The third electron miniband of a GaAs/AlGaAs superlattice with seven layers in 17.3 nm

At zero in-plane momentum, an electron's envelope u(z) has H = −(d/dz) p (d/dz) + V, with p = (38.1/m) meV nm² for a relative mass m. These model layers repeat without end:

layer | material | d (nm) | V (meV) | m
1 | Al0.3Ga0.7As | 0.8 | 250 | 0.092
2 | GaAs | 3.5 | 0 | 0.067
3 | Al0.4Ga0.6As | 1.5 | 330 | 0.1
4 | Al0.1Ga0.9As | 4 | 85 | 0.075
5 | Al0.4Ga0.6As | 1.5 | 330 | 0.1
6 | GaAs | 4 | 0 | 0.067
7 | Al0.1Ga0.9As | 2 | 85 | 0.075

Enclose miniband 3 for all Bloch vectors, in meV.

All bounds are rounded outwards (lower ones down, upper ones up). Widths, gaps and percentages come from the printed bounds.

A free (Neumann) cut lets u jump, so it can only lower the levels. A hard (Dirichlet) one forces u = 0, and can only raise them. Neither leaves any dependence on the Bloch vector. Cutting all seven interfaces leaves boxes with levels V + p(jπ/d)², from j = 0 if free and j = 1 if hard. Here p ≈ 414.13, 568.66, 381.00, 508.00, 381.00, 568.66, 508.00 and pπ²/d² ≈ 6386.4, 458.16, 1671.3, 313.36, 1671.3, 350.78, 1253.4. Rounded outwards, the free levels start 0, 0, 85, 85 and the hard ones 351, 399, 459, 1339.

Cutting through the middles of layers 1, 3 and 5 leaves three wells.

between layers | lowest free levels ≥ | lowest hard levels ≤
1 and 3 | 60.7, 394.0 | 227.7, 938.1
3 and 5 | 140.3, 368.3 | 236.0, 702.2
5 and 1 | 58.0, 222.1 | 111.9, 434.1

Sorted, these put miniband 3 in [140.3, 236.0] and miniband 4 above 222.1, which doesn't separate them.

Each level is certified by a count. A layer's solution with end values u and w gives ⟨H − E⟩ = a(u² + w²) − 2buw, where q = √(|E − V|/p), a = pq cot qd and b = pq/sin qd (hyperbolic if E < V). Adding these forms gives an exact Schur complement, a cyclic matrix in which neighbouring interfaces couple by −b (the last by +b if u is antiperiodic). So the levels below E number Σ ⌊qd/π⌋, over layers with E > V, plus that matrix's negative pivots (Wittrick–Williams).

By Floquet theory the bottom of miniband 3 is the third periodic level. At E = 178.4, with p and q unrounded in the later columns:

layer | E − V | q | qd | a | b
1 | −71.6 | 0.4158 | 0.333 | 536.62 | 508.24
2 | 178.4 | 0.5601 | 1.960 | −130.77 | 344.31
3 | −151.6 | 0.6308 | 0.946 | 325.63 | 219.72
4 | 93.4 | 0.4288 | 1.715 | −31.66 | 220.11
5 | −151.6 | 0.6308 | 0.946 | 325.63 | 219.72
6 | 178.4 | 0.5601 | 2.240 | −252.15 | 406.24
7 | 93.4 | 0.4288 | 0.858 | 188.45 | 288.03

From the interface before layer 1, the diagonal is 725.07, 405.85, 194.86, 293.97, 293.97, 73.48, −63.70 and the corner entry −288.03. These rounded entries have pivots 725, 49.6, −2195, 316, 141, −270, 3.0, of the same signs as the exact ones, so the count is 0 + 2 = 2 and the bottom is above 178.4.

The top of miniband 3 is the third antiperiodic level. At E = 200:

layer | E − V | q | qd | a | b
1 | −50 | 0.3475 | 0.278 | 530.93 | 511.06
2 | 200 | 0.5930 | 2.076 | −186.37 | 385.31
3 | −130 | 0.5841 | 0.876 | 315.90 | 224.19
4 | 115 | 0.4758 | 1.903 | −83.43 | 255.70
5 | −130 | 0.5841 | 0.876 | 315.90 | 224.19
6 | 200 | 0.5930 | 2.372 | −348.21 | 484.75
7 | 115 | 0.4758 | 0.952 | 172.27 | 296.81

From the interface before layer 1, the diagonal is 703.20, 344.56, 129.53, 232.47, 232.47, −32.31, −175.94 and the corner entry 296.81. These rounded entries have pivots 703, −26.9, 5657, 224, −60.0, 806, −2.7, of the same signs as the exact ones, so the count is 0 + 3 = 3 and the top is below 200.

Bisecting on the same count gives the levels for each choice of cut:

cut at | bottom ≥ | top ≤ | excess over the last row's width | time
every interface | 85 | 459 | 1640% | –
every barrier | 140.3 | 236.0 | 345% | 0.4 s
middle of layer 1 only | 178.1 | 212.6 | 61% | 74 ms on average
middle of layer 2 only | 127 | 279 | 607% | –
middle of layer 3 only | 160.4 | 206.0 | 112% | –
middle of layer 4 only | 177 | 293 | 440% | –
middle of layer 5 only | 164.9 | 211.2 | 115% | –
middle of layer 6 only | 126 | 262 | 533% | –
middle of layer 7 only | 178.38 | 200.73 | 4.0% | –
no cut | 178.46 | 199.95 | – | 66 ms

The free cut in layer 3 loses about 18 at the bottom. Adding γu² just after it and subtracting γu² just before it changes nothing in the uncut crystal, but makes the bound 174.49 at γ = 170, 178.46 at γ = 340 and 167.46 at γ = 690 meV nm. These γ are chosen from the uncut crystal's edge state, as about half, once and twice its p(du/dz)/u ≈ 343 there.

With no cut, the bottom is also at most 178.47 and the top at least 199.94, so the width lies in [21.47, 21.49]. Miniband 2 ends in [125.28, 125.29], so the gap below lies in [53.17, 53.19]. Miniband 4 starts in [293.21, 293.22], so the gap above lies in [93.26, 93.28].